TE gap above band 6 of a hexagonal photonic crystal of round holes, with plane group p3m1

Light in the plane of an infinite crystal obeys −∇·(∇H/ε) = (2πν)² H, for the field perpendicular to the plane, where ν is 1 over the vacuum wavelength. The cell is spanned by two unit vectors 120° apart. With centres in fractional coordinates, ε = 1 in discs of radius 0.17 centred at (0.15, 0.3), (0.15, 0.85) and (0.7, 0.85); and ε = 16 elsewhere. Bound max ν₆(k) and min ν₇(k) over the Brillouin zone.

Bounds, including that on |k|, are rounded outwards (lower ones down, upper ones up). So are the percentages that bound gap/midgap, which come from the printed bounds on ν.

Wave vectors are listed in the reciprocal basis, so exp(2πi G·r) is periodic for integers G = (h, j), and |G|² = (4/3)[h² + hj + j²]. The discs fill f = 3×π×0.17²/(√3/2) ≈ 0.31451 of the cell. So 1/ε has mean 0.3574 and Fourier coefficients (15/16) × f F S, where F = 2J₁(x)/x at x = 2π|G| × radius, and S is the mean of exp(−2πi G·r) over the centres. These are the first few, with each entry calculated from unrounded values:

G | G² | x | F | S | coefficient
(1, 0) | 4/3 | 1.23 | 0.822 | 0.289 − 0.222i | 0.0700 − 0.0539i
(1, 1) | 4 | 2.14 | 0.528 | −0.301 | −0.0468
(2, 0) | 16/3 | 2.47 | 0.410 | −0.476 − 0.830i | −0.0574 − 0.1002i
(2, 1) | 28/3 | 3.26 | 0.144 | −0.074 − 0.407i | −0.0031 − 0.0173i
(3, 0) | 12 | 3.70 | 0.029 | −0.364 − 0.402i | −0.0031 − 0.0034i
(2, 2) | 16 | 4.27 | −0.076 | 0.873 | −0.0196
(3, 1) | 52/3 | 4.45 | −0.097 | 0.214 + 0.119i | −0.0061 − 0.0034i

Write [g] for a function's matrix in the kept plane waves. Ritz's method, with [1/ε], gives upper bounds. By Cauchy–Schwarz, multiplication by a positive g is at least the operator that is [1/g]⁻¹ on those waves and 0 on the rest. Apply that to g = 1/ε − 1/c, with a constant c > 16. The omitted waves then decouple and see ε = c. So replacing [1/ε] by 1/c + [1/g]⁻¹ gives lower bounds, so long as each omitted wave has |k + G|² ≥ cν².

Symmetry and time reversal leave 1/12 of the zone, a triangle with corners Γ = (0, 0), M = (1/2, 0) and K = (1/3, 1/3). There |k| ≤ 0.667, so c = (least omitted |G| − 0.667)²/0.58², rounded down, serves up to ν = 0.58. The usual inverse rule, [ε]⁻¹, is the limit c → ∞, which has no such guarantee. Where a coarse search puts the edges:

waves | next G² | c | ν₆ at M | ν₇ at Γ | ν₇ by the inverse rule | time
19 | 28/3 | 16.9 | [0.391, 0.658] | [0.315, 0.863] | 0.502 | 5 ms
61 | 76/3 | 56.6 | [0.451, 0.515] | [0.499, 0.665] | 0.511 | 12 ms
199 | 76 | 192 | [0.456, 0.478] | [0.511, 0.572] | 0.513 | 0.1 s
595 | 676/3 | 611 | [0.457, 0.470] | [0.514, 0.547] | 0.514 | 1.9 s

With 595 waves, the symmetry points and corners have:

k | vacuum ν² | ν₆ | ν₇
Γ | 0, 4/3 (×6) | [0.402, 0.416] | [0.514, 0.547]
M | 1/3 (×2), 1 (×2), 7/3 (×4) | [0.457, 0.470] | [0.529, 0.549]
K | 4/9 (×3), 16/9 (×3), 28/9 (×6) | [0.446, 0.460] | [0.537, 0.556]

The quadratic form is convex in k. So on a triangle, the top Ritz value in the centre's six lowest states is greatest at a corner, and bounds ν₆ from above. Five triangles give ν₆ ≤ 0.481:

corners | its ν there
Γ, (1/4, 0), (1/6, 1/6) | 0.420, 0.448, 0.461
(1/6, 1/6), (1/3, 1/12), K | 0.470, 0.469, 0.481
(1/4, 0), (1/3, 1/12), (1/6, 1/6) | 0.448, 0.469, 0.458
(1/4, 0), M, (1/3, 1/12) | 0.454, 0.480, 0.466
(1/3, 1/12), M, K | 0.474, 0.478, 0.472

For ν₇, take the lower-bound form, replace it by its tangent in k at the centre, and add a large penalty, of rank six, on its own six lowest states there. The least eigenvalue is then at most ν₇², and concave in k, so it's least at a corner. Five triangles give ν₇ ≥ 0.510:

corners | its ν there
Γ, (1/8, 0), (1/12, 1/12) | 0.510, 0.518, 0.519
(1/12, 1/12), (1/4, 0), (1/6, 1/6) | 0.517, 0.529, 0.534
(1/8, 0), (1/4, 0), (1/12, 1/12) | 0.518, 0.529, 0.519
(1/6, 1/6), M, K | 0.522, 0.516, 0.527
(1/4, 0), M, (1/6, 1/6) | 0.529, 0.513, 0.530

Now bisect the worst cell repeatedly, each half keeping its parent's bound if that is better.

triangles | max ν₆ ≤ | min ν₇ ≥ | gap/midgap ≥ | time
1 + 1 | 0.511 | 0.448 | not proved | 1.3 s
5 + 5 | 0.481 | 0.510 | 5.8% | 8.3 s
20 + 20 | 0.471 | 0.514 | 8.7% | 36 s
80 + 20 | 0.470 | 0.514 | 8.9% | 56 s

So 0.470 < ν < 0.514 has no TE mode. Conversely ν₆ ≥ 0.457 at M and ν₇ ≤ 0.547 at Γ, which encloses both edges and limits the ratio to 18.0%. Before rounding, the cutoff's uncertainty in those two levels makes up nearly all of the enclosures' combined width. Those two Ritz states hold 95% and 81% of their electric energy where ε = 16.

With 301 waves and other sizes:

radius | max ν₆ | min ν₇
0.14 | [0.428, 0.441] | [0.431, 0.467]
0.16 | [0.446, 0.462] | [0.482, 0.524]
0.18 | [0.468, 0.488] | [0.545, 0.601]
0.2 | [0.495, 0.537] | [0.589, 0.622]